Ground-state bootstrap of coupled anharmonic modes

On the whole of ℝ², with ħ = 1, H = ½(p_x² + p_y²) + V and
  V = 0.25x⁴ − y² + 0.1y⁴ + x²y².
Bound the ground energy E₀ on both sides.

Bounds, including derived ones, are rounded outwards (lower ones down, upper ones up). Widths and growth factors come from the printed numbers, and keep two significant digits.

The ground state is invariant under y → −y and x → −x. The partial derivatives of V are
  V_x = x³ + 2xy²
  V_y = 2x²y + 0.4y³ − 2y
Stationarity, ⟨[H, O]⟩ = 0, gives
  O = xp_x: ⟨p_x²⟩ = ⟨x⁴⟩ + 2⟨x²y²⟩
  O = yp_y: ⟨p_y²⟩ = 2⟨x²y²⟩ + 0.4⟨y⁴⟩ − 2⟨y²⟩
So E₀ = ⟨ε⟩, with ε = 0.75x⁴ + 3x²y² + 0.3y⁴ − 2y².

Every state has ⟨O†O⟩ ≥ 0, and the ground state also has ⟨O†[H, O]⟩ ≥ 0, as O cannot lower its energy. For O = ∂_x + W, with a polynomial W, these are ⟨P⟩ ≥ 0 and ⟨N⟩ ≥ 0, where
  P = xV_x + W² − W_x, N = ½V_xx − 2WV_x + 0.5|∇W|², and likewise in the other variables.

From below:
  O = ∂_x + 1.8x: P₁ = x⁴ + 2x²y² + 3.24x² − 1.8
  O = ∂_y + 0.1y: P₂ = 2x²y² + 0.4y⁴ − 1.99y² − 0.1
  ε − 0.5P₁ − 0.5P₂ = 0.25x⁴ + x²y² + 0.1y⁴ − 1.62x² − 1.005y² + 0.95
This equals −1.7 + 0.69x²y² + vᵀGv, where the positive pivots of G's Gaussian elimination show that it is a sum of squares:
  v = (y², x², 1), G = [0.1, 0.155, −0.5025; 0.155, 0.25, −0.81; −0.5025, −0.81, 2.65], pivots ≈ 0.10, 0.0098, 0.026
Hence E₀ ≥ −1.7.

From above:
  O = ∂_x + 2x: N₃ = −4x⁴ − 8x²y² + 1.5x² + y² + 2
  O = ∂_y + 0.8y: N₄ = −3.2x²y² − 0.64y⁴ + x² + 3.8y² − 0.68
  −ε − 0.3N₃ − 0.5N₄ = 0.45x⁴ + x²y² + 0.02y⁴ − 0.95x² − 0.2y² − 0.26
This equals −0.8 + 0.814x²y² + vᵀGv:
  v = (y², x², 1), G = [0.02, 0.093, −0.1; 0.093, 0.45, −0.475; −0.1, −0.475, 0.54], pivots ≈ 0.020, 0.018, 0.034
Hence E₀ ≤ 0.8.

From below:
  O = ∂_x + 0.54x + 0.32x³ + 0.52xy²: P₅ = 0.1024x⁶ + 0.3328x⁴y² + 0.2704x²y⁴ + 1.3456x⁴ + 2.5616x²y² − 0.6684x² − 0.52y² − 0.54
  O = ∂_x + 2.6x + 0.79x³ + 0.02xy²: N₆ = −1.58x⁶ − 3.2x⁴y² − 0.08x²y⁴ − 2.39155x⁴ − 10.3518x²y² + 0.0002y⁴ + 7.662x² + 1.052y² + 3.38
  O = ∂_y − 0.85y + 0.07x²y + 0.2y³: P₇ = 0.0049x⁴y² + 0.028x²y⁴ + 0.04y⁶ + 1.881x²y² + 0.06y⁴ − 0.07x² − 1.8775y² + 0.85
  O = ∂_y − 0.24y + 0.08x²y + 0.16y³: N₈ = −0.32x⁴y² − 0.704x²y⁴ − 0.128y⁶ + 0.0032x⁴ + 1.3312x²y² + 0.9472y⁴ + 0.9808x² − 0.4752y² − 0.9712
  ε − 0.59P₅ − 0.039N₆ − 0.82P₇ − 0.26N₈ = 0.001204x⁶ + 0.00763x⁴y² + 0.003664x²y⁴ + 0.00048y⁶ + 0.04853445x⁴ + 0.0038442x²y² + 0.0045202y⁴ − 0.10207x² − 0.071126y² − 0.257708
This equals −0.45 + 0.001204x⁶ + Σ vᵀGv:
  v = (y², x², 1), G = [0.0090602, 0.0106521, −0.041063; 0.0106521, 0.04853445, −0.051035; −0.041063, −0.051035, 0.192292], pivots ≈ 0.0091, 0.036, 0.0060
  v = (y³, x²y, y), G = [0.00048, 0.001832, −0.00227; 0.001832, 0.00763, −0.00873; −0.00227, −0.00873, 0.011], pivots ≈ 4.8×10⁻⁴, 6.4×10⁻⁴, 2.6×10⁻⁴
Hence E₀ ≥ −0.45.

Give weight 1 to x and y and weight 2 to each momentum. Both conditions, for all O up to a total weight, and stationarity, for products of two such O, form a semidefinite program in the moments. Its least and greatest ⟨H⟩ bound E₀, and its duals are checked exactly. The width between the bounds is relative to the zero-point energy, E₀ − min V ≈ 2.29.

constraints | free moments | lower | upper | width | seconds
⟨V⟩ with position moments only | 5 | −2.5001 | none | — | 0.01
weight 2, without ⟨O†[H, O]⟩ ≥ 0 | 5 | −1.59 | none | — | 0.02
weight 2 (8 operators) | 5 | −1.59 | 0.76 | 1.0 | 0.04
weight 3 (16 operators) | 10 | −0.299 | 0.25 | 0.24 | 0.05
weight 4 (30 operators) | 16 | −0.2181 | −0.125 | 0.041 | 0.08
weight 5 (50 operators) | 25 | −0.21320 | −0.187 | 0.011 | 0.2
weight 6 (80 operators) | 35 | −0.2130350 | −0.21284 | 8.5×10⁻⁵ | 0.6
weight 7 (120 operators) | 49 | −0.21303345 | −0.21303321 | 1.0×10⁻⁷ | 2

Trial states give E₀ ≤ −0.163 (Hartree product) and E₀ ≤ −0.21303338 (44 oscillator states a variable). The bootstrap's upper bound passes the first at weight 5.

With constraints left out at weight 6, each bound's distance from the opposite end of the best interval, [−0.21303345, −0.21303338], grows by the factor in brackets:

restriction | lower | upper
momenta appear in no product | −0.36 (×91000) | 0.40 (×3200)
no O above weight 2 mixes variables | −0.231 (×11000) | −0.04 (×890)
⟨O†O⟩ only without momenta | −0.2130419 (×5.3) | −0.2051 (×41)
⟨O†O⟩ only to weight 5 | −0.2130415 (×5.0) | −0.2071 (×31)
no O of weight 6 acts on y | −0.21318 (×91) | −0.188 (×130)

The same constraints bound other means. The further columns are uncertified.

mean of | certified at weight 6 | a loose optimum at weight 2, without ⟨O†[H, O]⟩ ≥ 0 | Hartree product state
x² | [0.21620, 0.21627] | 0.2803 | 0.19
y² | [3.0863, 3.0877] | 4.59 | 3.17
x²y² | [0.54847, 0.54865] | 0 within 10⁻⁴ | 0.60
x⁴ | [0.14860, 0.14869] | 0.8918 | 0.11
p_x² | [1.24563, 1.24590] | 0.89 | 1.31

The loose optimum has ⟨x⁴⟩/⟨x²⟩² = 11.35, while the true ratio is in [3.177, 3.182]. The variance of y is at least 3.086, so the dipole sum rule makes its polarizability at least 4 × 3.086² ≥ 38.093. The harmonic approximation min V + ½Σω, with min V ≈ −2.5 and ω ≈ 2.00, 3.16, gives 0.08, which is provably too high.